Handy–Bessis bounds for the potential r (three dimensions, ℓ = 1)

A particle in three dimensions has H = p² + V(r), with V = r and ħ = 2m = 1. Its angular momentum is ℓ = 1. Bound the lowest level of this sector, E₀.

Bounds, including derived ones, are rounded outwards (lower ones down, upper ones up). Widths and widening factors come from the printed numbers.

The reduced radial function u obeys −u″ + Uu = Eu, with U = 2r⁻² + r, and vanishes at the origin like r². The lowest state has no node, so μₜ = ∫rᵗ Gu dr, with G = r², are the moments of a positive measure. For a test function Gh, (H − E)Gh = GR with
  R = −h″ − 4r⁻¹h′ + (r − E)h.
At E = E₀, ∫GRu dr = 0. Taking h = rᵗ gives
  μₜ₊₁ − Eμₜ − t(t + 3)μₜ₋₂ = 0
With μ₀ = 1, in terms of E and μ₋₁,
  μ₁ = E
  μ₂ = E² + 4μ₋₁
  μ₃ = 10 + E³ + 4Eμ₋₁
  μ₄ = 28E + E⁴ + 4E²μ₋₁
  μ₅ = 56E² + E⁵ + 112μ₋₁ + 4E³μ₋₁

Their Hankel matrix must be positive, also when weighted by r⁻¹. For instance,
  μ₋₁μ₁ − 1 = −1 + Eμ₋₁ ≥ 0
  μ₂ − μ₁² = 4μ₋₁ ≥ 0
Where that fails, some h has R > 0, which the integral above forbids at E₀. At E = 2.7,
  h = r³ + 200r² − 1600r + 3600
  h′ = 3r² + 400r − 1600
  h″ = 6r + 400
  R = r⁴ + 197.3r³ − 2140r² + 7902r − 11720 + 6400r⁻¹
R is positive for r > 0, with minimum 120 at r ≈ 3.86. As h > 0 too, the local energy E + R/h exceeds E, and E₀ > 2.7 (Barta).
At E = 3.44,
  h = r⁷ + 4000r⁶ − 104000r⁵ + 1070000r⁴ − 5330000r³ + 11840000r² − 3400000r − 18900000
  h′ = 7r⁶ + 24000r⁵ − 520000r⁴ + 4280000r³ − 15990000r² + 23680000r − 3400000
  h″ = 42r⁵ + 120000r⁴ − 2080000r³ + 12840000r² − 31980000r + 23680000
  R = r⁸ + 3996.56r⁷ − 117760r⁶ + 1427690r⁵ − 9226800r⁴ + 34335200r³ − 74089600r² + 88736000r − 53384000 + 13600000r⁻¹
R is positive for r > 0, with minimum 11000 at r ≈ 4.56. Here h changes sign at r ≈ 4.55. Kept only where h < 0, so that hR < 0, the test function is a trial state of energy below E, so E₀ < 3.44.
The table has the best bounds found as more moments are used, each with an exactly checked h. Diagonalization guides the search for E. The interval's width is relative to the first excitation energy in this sector, E₁ − E₀ ≈ 1.52.

moments up to | matrix size | E₀ | width | seconds
r² | 2 | none | — | 0.05
r⁴ | 3 | ≥ 2.89 | — | 0.02
r⁶ | 4 | [3.23, 4.50] | 0.84 | 0.03
r⁸ | 5 | [3.330, 3.42] | 0.059 | 0.03
r¹⁰ | 6 | [3.334, 3.370] | 0.024 | 0.03
r¹² | 7 | [3.3592, 3.3627] | 0.0023 | 0.04
r¹⁴ | 8 | [3.36096, 3.3623] | 8.8×10⁻⁴ | 0.05
r¹⁶ | 9 | [3.361211, 3.36132] | 7.2×10⁻⁵ | 0.06
r²⁰ | 11 | [3.3612527, 3.3612558] | 2.0×10⁻⁶ | 0.08
r²⁴ | 13 | [3.36125449, 3.36125457] | 5.3×10⁻⁸ | 0.1

With moments up to r⁸: leaving out the matrix weighted by r⁻¹ widens the interval to [3.330, 3.59], by a factor of 2.9. Any positive factor may multiply both the measure and the test function, which changes the recursion. With moments up to r⁸, and factors scaled to the diagonalized state's size:

factor | E₀ | width
exp(−0.5r) | [3.337, 3.3660] | 0.019
exp(−r) | [3.3599, 3.372] | 0.0080
exp(−3r) | [3.3595, 3.385] | 0.017

With the factor exp(−r),
  R = −h″ + (2 − 4r⁻¹)h′ + (r − 1 + 4r⁻¹ − E)h
  μₜ₊₁ − [1 + E]μₜ + 2(t + 2)μₜ₋₁ − t(t + 3)μₜ₋₂ = 0
At E = 3.3594,
  h = r⁷ − 20r⁶ + 140r⁵ − 315r⁴ − 387r³ + 820r² + 4100r + 4395
  h′ = 7r⁶ − 120r⁵ + 700r⁴ − 1260r³ − 1161r² + 1640r + 4100
  h″ = 42r⁵ − 600r⁴ + 2800r³ − 3780r² − 2322r + 1640
  R = r⁸ − 24.3594r⁷ + 245.188r⁶ − 1315.316r⁵ + 4026.211r⁴ − 6872.9122r³ + 5475.292r² + 47.46r − 2759.563 + 1180r⁻¹
R is positive for r > 0, with minimum 0.72 at r ≈ 2.17. Also h > 0, so E₀ > 3.3594.
At E = 3.39,
  h = r⁵ − 17r⁴ + 90r³ − 90r² − 287r − 210
  h′ = 5r⁴ − 68r³ + 270r² − 180r − 287
  h″ = 20r³ − 204r² + 540r − 180
  R = r⁶ − 21.39r⁵ + 178.63r⁴ − 729.1r³ + 1484.1r² − 1290.07r + 99.9 + 308r⁻¹
R is positive for r > 0, with minimum 0.68 at r ≈ 1.39. Here h changes sign at r ≈ 5.92, so E₀ < 3.39.

moments up to | E₀ with this factor | width | seconds
r² | ≥ 2.99 | — | 0.01
r⁴ | [3.19, 3.51] | 0.21 | 0.02
r⁶ | [3.325, 3.380] | 0.036 | 0.02
r⁸ | [3.3599, 3.372] | 0.0080 | 0.02
r¹⁰ | [3.3601, 3.36159] | 9.8×10⁻⁴ | 0.03
r¹² | [3.361212, 3.36133] | 7.8×10⁻⁵ | 0.04
r¹⁴ | [3.3612523, 3.361271] | 1.2×10⁻⁵ | 0.04
r¹⁶ | [3.3612524, 3.3612551] | 1.8×10⁻⁶ | 0.05
r²⁰ | [3.36125452, 3.36125455] | 2.0×10⁻⁸ | 0.07

E₀ is concave in the coefficient of r in V, with slope ⟨r⟩. The same method gives E₀ ≥ 3.2482576 at 0.95 and E₀ ≥ 3.4723828 at 1.05. The chords to E₀ ≤ 3.36125455 at 1 put ⟨r⟩ in [2.222, 2.260], and diagonalization gives 2.241.

Perturbation theory about the Coulomb potential −4/r, whose lowest state is r² exp(−r), multiplies that state by 1 + h₁ + h₂ + …, with
  h₁ = r − 0.25r²
  h₂ = (42r² − 20r³ + 3r⁴)/96
Its partial sums, of the terms as rounded, compare with the best bounds on E₀ as follows.

order | energy term | sum | (sum − nearer bound)/(E₁ − E₀)
0 and 1 | 3.5 | 3.500 | 0.091
2 | −0.375 | 3.125 | −0.16
3 | 35/32 ≈ 1.094 | 4.219 | 0.56
4 | −655/128 ≈ −5.117 | −0.898 | −2.8
5 | 15245/512 ≈ 29.775 | 28.877 | 17

Let E* be the lowest level for ℓ = 2. With test functions r³ exp(−r) h,
  R = −h″ + (2 − 6r⁻¹)h′ + (r − 1 + 6r⁻¹ − E)h
  μₜ₊₁ − [1 + E]μₜ + 2(t + 3)μₜ₋₁ − t(t + 5)μₜ₋₂ = 0
  μ₋₁ = (1 + E − μ₁)/6
  μ₂ = −7 + E + Eμ₁
  μ₃ = 7 − 6E + E² − 10μ₁ + Eμ₁ + E²μ₁
At E = 4.16,
  h = r⁵ + 300r⁴ − 2500r³ + 2000r² + 16000r + 17000
  h′ = 5r⁴ + 1200r³ − 7500r² + 4000r + 16000
  h″ = 20r³ + 3600r² − 15000r + 4000
  R = r⁶ + 294.84r⁵ − 4032r⁴ + 19050r³ − 35120r² + 14440r + 12280 + 6000r⁻¹
R is positive for r > 0, with minimum 380 at r ≈ 2.35. Also h > 0, so E* > 4.16.
At E = 4.27,
  h = r⁵ − 17r⁴ + 93r³ − 118r² − 250r − 110
  h′ = 5r⁴ − 68r³ + 279r² − 236r − 250
  h″ = 20r³ − 204r² + 558r − 236
  R = r⁶ − 22.27r⁵ + 198.59r⁴ − 896.11r³ + 2099.86r² − 2204.5r + 231.7 + 840r⁻¹
R is positive for r > 0, with minimum 0.24 at r ≈ 3.76. Here h changes sign at r ≈ 6.15, so E* < 4.27.
Moments up to r²⁰ put E* in [4.24818224, 4.24818232], and E* − E₀ in [0.88692769, 0.88692780].